H, 0.5 bohr off the centre of a cavity of radius 1: a lower bound from the local energy, built term by term

An electron moves at distance a from a nucleus A of charge 1, fixed on the z axis at z = −0.25. Its distance from the point B on that axis at z = 0.25 is b, and a hard wall confines it to b ≤ 1. E is the ground-state energy. In atomic units
  H = −∇²/2 + V, with V = −1/a.
A large variational calculation gives E ≈ 2.97237 (computed). The task is to prove a lower bound without a basis set.

The configurations are |a − b| ≤ 0.5 ≤ a + b with b ≤ 1. Let c = (a² + b² − 0.25)/(2ab), the cosine of the angle between the directions to A and B. The lowest state is unique and has no nodes, so it is a function of a and b. With Δ = ∇²,
  |∇a|² = 1, |∇b|² = 1, ∇a·∇b = c, Δa = 2/a, Δb = 2/b.

The local energy of φ = exp(−S) is
  W = Hφ/φ = V + ΔS/2 − |∇S|²/2.
For any state ψ of this form, integration by parts gives ⟨ψ|H − W|ψ⟩ = ∫|∇ψ − ψ∇φ/φ|²/2 ≥ 0, so E ≥ inf W (Barta's inequality). Here S must be finite inside the region. It may have cusps, but no kink across a surface, which would add a delta function to W. W is concave in the coefficients of S, so optimizing them is a convex problem with one constraint for each configuration, and only a few constraints are active. Adding a multiple of f to S changes W at the rate Δf/2 − ∇S·∇f. It can raise the best bound by at most its coefficient times the sum of these rates, weighted by the active constraints' Lagrange multipliers. Limits are for ε → 0⁺. Where W diverges, the constraint is that its leading coefficient is not negative, and the rates are those of that coefficient. The rates use the printed coefficients. Multipliers and optimized values are only computed. The multipliers add up to 1, apart from those where W diverges, and negligible ones are left out. “Proved” means that W ≥ the bound, with its denominators cleared, was verified rigorously for all configurations by Bernstein subdivision. Proved bounds are rounded down, and the gaps and their percentages come from the bounds and E as printed.

Start with S = αa + β ln(1 − b²), for which
  W = (α − 1)/a − α²/2 − 3β/(1 − b²) + 2αβbc/(1 − b²) − 2(β² + β)b²/(1 − b²)².
With β = −1 and α = 1, E ≥ 2.11 is proved, which leaves a gap of 0.86 to the computed E.
At the optimum, the active constraints are:
  (1) a = 0.88, b = 0.38 (on the axis, on the side of B): multiplier 1
  (2) a = 0.5, b = 1 − ε (at the wall, on the axis, on the side of A): ε²W → −β²/2 − β/2, multiplier 4.4
  (3) a = ε, b = 0.5 + ε (at A): εW → α − 1, multiplier 0.76
Constraint (1) lies on a = 0.5 + b, where
  W = 2(α − 1)/(1 + 2b) − 3β/(1 − b²) − 2βb²/(1 − b²)² − (α − 2βb/(1 − b²))²/2.

Each new term comes from a scan of simple ones, with constants sized from the variational wave function. Every candidate in turn is added, with all the coefficients roughly optimized, and one is picked by how much of the gap it closes, with a penalty for a long Δf. The other candidates shown are sampled afterwards, favouring those that gain, but leaving out any that beat it or nearly tie. Pairs of the candidates shown are tried too, though some may be skipped. A pair is kept only if it looks clearly better than those tried that include the term picked and have no tiny coefficient. The search also tries dropping a term that it added earlier, or changing any constant in it. These tries are reported only when they are adopted.

Round 1. About 50 candidates are tried for a term γf, including these:
  f = a²/(0.2 + a), Δf = 6/(0.2 + a) − 6a/(0.2 + a)² + 2a²/(0.2 + a)³.
  f = a³b², Δf = 6a³ + 12ab² + 12a²bc.
  f = b²/(2 + a), Δf = 6/(2 + a) − 2b²/(a(2 + a)²) − 4bc/(2 + a)² + 2b²/(2 + a)³.
  f = b²/(0.2 + a)², Δf = 6/(0.2 + a)² − 4b²/(a(0.2 + a)³) − 8bc/(0.2 + a)³ + 6b²/(0.2 + a)⁴.
  f = b³, Δf = 12b.
  f = a², Δf = 6.
With all the coefficients optimized again:
  f | rates at (1), (2), (3) | weighted sum | best γ | bound
  a²/(0.2 + a) | −0.69, 0, 0 | −0.69 | −0.34 | 2.15
  a³b² | 3.0, 0, 0 | 3 | 0.045 | 2.23
  b²/(2 + a) | 0.47, 0, −0.063 | 0.42 | 0.24 | 2.18
  b²/(0.2 + a)² | 0.63, 0, −63 | −47 | −0.0061 | 2.18
  b³ | 1.5, 0, 0 | 1.5 | 0.17 | 2.36
  a² | −0.32, 0, 0 | −0.32 | no gain (meaning under about 1% of what is left to gain)
Keep b³, so that S = αa + β ln(1 − b²) + γb³.
With γ = 0.18, β = −0.99 and α = 1, E ≥ 2.35 is proved, which leaves a gap of 0.62.
At the optimum, the active constraints are:
  (1) a = 0.84, b = 0.34 (on the axis, on the side of B): multiplier 0.91
  (2) a = 1.37, b = 0.87 (on the axis, on the side of B): multiplier 0.08
  (3) a = 0.36, b = 0.86 (on the axis, on the side of A): multiplier 0.01
  (4) a = ε, b = 0.5 + ε (at A): εW → α − 1, multiplier 1.3
Constraint (3) lies on a = b − 0.5, where
  W = 6γb − 3β/(1 − b²) − 2βb²/(1 − b²)² + 2(α − 1)/(2b − 1) − (α + 3γb² − 2βb/(1 − b²))²/2.

Round 2. About 45 candidates are tried for a term δf, including these:
  f = ln(1 + a² − b²), Δf = −1/(1 + a² − b²)².
  f = b⁴/(0.2 + a), Δf = 20b²/(0.2 + a) − 2b⁴/(a(0.2 + a)²) − 8b³c/(0.2 + a)² + 2b⁴/(0.2 + a)³.
  f = (a² − b²)², Δf = 2.
  f = b²/(0.2 + a), Δf = 6/(0.2 + a) − 2b²/(a(0.2 + a)²) − 4bc/(0.2 + a)² + 2b²/(0.2 + a)³.
  f = a²/(1 + a²), Δf = −2(a² − 3)/(1 + a²)³.
With all the coefficients optimized again:
  f | rates at (1), (2), (3), (4) | weighted sum | best δ | bound
  ln(1 + a² − b²) | −1.3, −4.1, 17, 0 | −1.3 | no gain
  b⁴/(0.2 + a) | 0.71, −8.5, −19, −1.6 | −2.3 | −0.17 | 2.45
  (a² − b²)² | −1.2, −18, −8.7, 0 | −2.6 | −0.14 | 2.43
  b²/(0.2 + a) | 1.2, −5.6, −8.1, −6.3 | −7.6 | −0.0075 | 2.38
  a²/(1 + a²) | −0.59, −2.8, −2.5, 0 | −0.79 | −0.022 | 2.37
Keep b⁴/(0.2 + a), so that S = αa + β ln(1 − b²) + γb³ + δb⁴/(0.2 + a).
With δ = −0.2, γ = 0.3, β = −1 and α = 0.94, E ≥ 2.43 is proved, which leaves a gap of 0.54.
At the optimum, the active constraints are:
  (1) a = 0.5 + ε, b = ε (at B): W → −α²/2 + 2α − 3β − 2, multiplier 0.58
  (2) a = 0.8, b = 0.3 (on the axis, on the side of B): multiplier 0.27
  (3) a = 1.21, b = 0.71 (on the axis, on the side of B): multiplier 0.1
  (4) a = 1.25, b = 0.75 (on the axis, on the side of B): multiplier 0.05
  (5) a = 0.5, b = 1 − ε (at the wall, on the axis, on the side of A): ε²W → −β²/2 − β/2, multiplier 4.2

Round 3. About 45 candidates are tried for a term ηf, including these:
  f = ln(4 + a² − b²), Δf = −1/(4 + a² − b²)².
  f = ln(3 − b²), Δf = −6/(3 − b²) − 4b²/(3 − b²)².
  f = ab, Δf = 2a/b + 2b/a + 2c. It makes εW → η/2 at a = 0.5 + ε, b = ε, so η ≥ 0.
  f = a/(3 − b²), Δf = 2/(a(3 − b²)) + 6a/(3 − b²)² + 4bc/(3 − b²)² + 8ab²/(3 − b²)³.
  f = a³b².
  f = b, Δf = 2/b. It makes εW → η at a = 0.5 + ε, b = ε, so η ≥ 0.
One more from the sample is left out, because its weighted sum of rates is unreliable.
With all the coefficients optimized again:
  f | rates at (1), (2), (3), (4), (5) | weighted sum | best η | bound
  ln(4 + a² − b²) | −0.25, −0.39, −0.84, −0.95, 0 | −0.38 | −0.85 | 2.76
  ln(3 − b²) | −1, −0.71, 0.96, 1.5, 0 | −0.60 | −0.20 | 2.55
  ab | +∞, 2.2, −4.5, −6.1, 0 | +∞ | 0.041 | 2.54
  a/(3 − b²) | 0.52, 0.13, −1.5, −2.0, 0 | 0.087 | 0.31 | 2.46
  a³b² | 0.375, 2.32, −4.08, −8.90, 0 | −0.0091 | no gain
  b | +∞, 1.7, −2.7, −3.3, 0 | +∞ | 0.036 | 2.53
Keep ln(4 + a² − b²), so that S = αa + β ln(1 − b²) + γb³ + δb⁴/(0.2 + a) + η ln(4 + a² − b²).
With η = −0.85, δ = −0.27, γ = 0.37, β = −1 and α = 1.045, E ≥ 2.75 is proved, which leaves a gap of 0.22.
At the optimum, the active constraints are:
  (1) a = 0.5 + ε, b = ε (at B): W → −α²/2 − 4αη/17 − 8η²/289 + 2α − 3β − 8η/289 − 2, multiplier 0.3896
  (2) a = 0.36, b = 0.66 (on the side of A): multiplier 0.38
  (3) a = 1.08, b = 0.58 (on the axis, on the side of B): multiplier 0.23
  (4) a = 0.34, b = 0.84 (on the axis, on the side of A): multiplier 0.0004
  (5) a = 0.5, b = 1 − ε (at the wall, on the axis, on the side of A): ε²W → −β²/2 − β/2, multiplier 3.1

Round 4. About 45 candidates are tried for a term ζf, including these:
  f = b. It makes εW → ζ at a = 0.5 + ε, b = ε, so ζ ≥ 0.
  f = a²/(0.5 + a), Δf = 6/(0.5 + a) − 6a/(0.5 + a)² + 2a²/(0.5 + a)³.
  f = b⁴/(0.5 + a), Δf = 20b²/(0.5 + a) − 2b⁴/(a(0.5 + a)²) − 8b³c/(0.5 + a)² + 2b⁴/(0.5 + a)³.
  f = b⁴/(2 + a), Δf = 20b²/(2 + a) − 2b⁴/(a(2 + a)²) − 8b³c/(2 + a)² + 2b⁴/(2 + a)³.
  f = ab. It makes εW → ζ/2 at a = 0.5 + ε, b = ε, so ζ ≥ 0.
  f = ln(2 − b²), Δf = −6/(2 − b²) − 4b²/(2 − b²)².
  f = b⁶, Δf = 42b⁴.
With all the coefficients optimized again:
  f | rates at (1), (2), (3), (4), (5) | weighted sum | best ζ | bound
  b | +∞, −1.7, −1.1, −5.9, 0 | +∞ | 0.017 | 2.794
  a²/(0.5 + a) | 1.1, 0.41, −1.7, −2.2, 0 | 0.19 | 0.19 | 2.798
  b⁴/(0.5 + a) | 0, −0.039, 0.53, −11, 0 | 0.10 | 0.28 | 2.777
  b⁴/(2 + a) | 0, 0.13, 0.32, −4.2, 0 | 0.12 | 0.22 | 2.779
  ab | +∞, 0.053, −1.3, −4.5, 0 | +∞ | 0.041 | 2.818
  ln(2 − b²) | −1.5, 0.48, −0.063, 6.0, 0 | −0.41 | −0.12 | 2.794
  b⁶ | 0, 1.5, 1.3, −7.3, 0 | 0.87 | 0.021 | 2.772
Keep ab, so that S = αa + β ln(1 − b²) + γb³ + δb⁴/(0.2 + a) + η ln(4 + a² − b²) + ζab.
With ζ = 0.04, η = −0.66, δ = −0.21, γ = 0.33, β = −1 and α = 0.94, E ≥ 2.812 is proved, which leaves a gap of 0.16.
At the optimum, the active constraints are:
  (1) a = 0.24, b = 0.59 (on the side of A): multiplier 0.48
  (2) a = 0.84, b = 0.34 (on the axis, on the side of B): multiplier 0.27
  (3) a = 1.24, b = 0.74 (on the axis, on the side of B): multiplier 0.21
  (4) a = 0.3, b = 0.8 (on the axis, on the side of A): multiplier 0.04
  (5) a = 0.5, b = 1 − ε (at the wall, on the axis, on the side of A): ε²W → −β²/2 − β/2, multiplier 1.2

Round 5. Try other constants in the term ln(4 + a² − b²), written as ln(1 + k + a² − b²):
  k = 0.5: 2.767
  k = 1: 2.788
  k = 10: 2.840
  k = 20: 2.847
Keep k = 20, so that S = αa + β ln(1 − b²) + γb³ + δb⁴/(0.2 + a) + η ln(21 + a² − b²) + ζab.
With ζ = 0.05, η = −3.4, δ = −0.202, γ = 0.33, β = −0.997 and α = 0.94, E ≥ 2.842 is proved, which leaves a gap of 0.13.
At the optimum, the active constraints are:
  (1) a = 0.26, b = 0.6 (on the side of A): multiplier 0.53
  (2) a = 0.88, b = 0.38 (on the axis, on the side of B): multiplier 0.28
  (3) a = 1.26, b = 0.76 (on the axis, on the side of B): multiplier 0.16
  (4) a = 0.3, b = 0.8 (on the axis, on the side of A): multiplier 0.03
  (5) a = 0.5, b = 1 − ε (at the wall, on the axis, on the side of A): ε²W → −β²/2 − β/2, multiplier 1.2

Round 6. About 40 candidates are tried for a term κf, including these:
  f = b²/(2 + a)², Δf = 6/(2 + a)² − 4b²/(a(2 + a)³) − 8bc/(2 + a)³ + 6b²/(2 + a)⁴.
  f = b²/(0.5 + a), Δf = 6/(0.5 + a) − 2b²/(a(0.5 + a)²) − 4bc/(0.5 + a)² + 2b²/(0.5 + a)³.
  f = a/(3 − b²).
  f = b.
  f = a(a² − b²), Δf = 6a − 2b²/a − 4bc.
  f = a²/(2 + a), Δf = 6/(2 + a) − 6a/(2 + a)² + 2a²/(2 + a)³.
One more from the sample is left out, because its weighted sum of rates is unreliable.
With all the coefficients optimized again:
  f | rates at (1), (2), (3), (4), (5) | weighted sum | best κ | bound
  b²/(2 + a)² | −0.21, 0.14, −0.35, −1.1, 0 | −0.16 | −0.54 | 2.907
  b²/(0.5 + a) | −1.6, 0.87, −2.1, −6.6, 0 | −1.1 | −0.081 | 2.903
  a/(3 − b²) | 0.744, 0.0428, −2.14, −1.00, 0 | 0.034 | 0.37 | 2.849
  b | −0.96, 0.79, −3.5, −4.5, 0 | −0.98 | −0.029 | 2.870
  a(a² − b²) | −0.12, −1.1, −9.2, 2.0, 0 | −1.8 | −0.051 | 2.902
  a²/(2 + a) | 0.71, −0.20, −2.4, −0.26, 0 | −0.072 | −0.44 | 2.870
Keep b²/(2 + a)², so that S = αa + β ln(1 − b²) + γb³ + δb⁴/(0.2 + a) + η ln(21 + a² − b²) + ζab + κb²/(2 + a)².
With κ = −0.54, ζ = 0.12, η = −4.3, δ = −0.17, γ = 0.285, β = −1 and α = 0.93, E ≥ 2.903 is proved, which leaves a gap of 0.069.

In all, S = 0.93a − ln(1 − b²) + 0.285b³ − 0.17b⁴/(0.2 + a) − 4.3 ln(21 + a² − b²) + 0.12ab − 0.54b²/(2 + a)²
gives E ≥ 2.903. The gap is 8.0% of the first one. Optimized, all the terms give 2.907, and leaving out one that was added earlier would give:
  without b³: 2.76
  without b⁴/(0.2 + a): 2.70
  without ln(21 + a² − b²): 2.54
  without ab: 2.783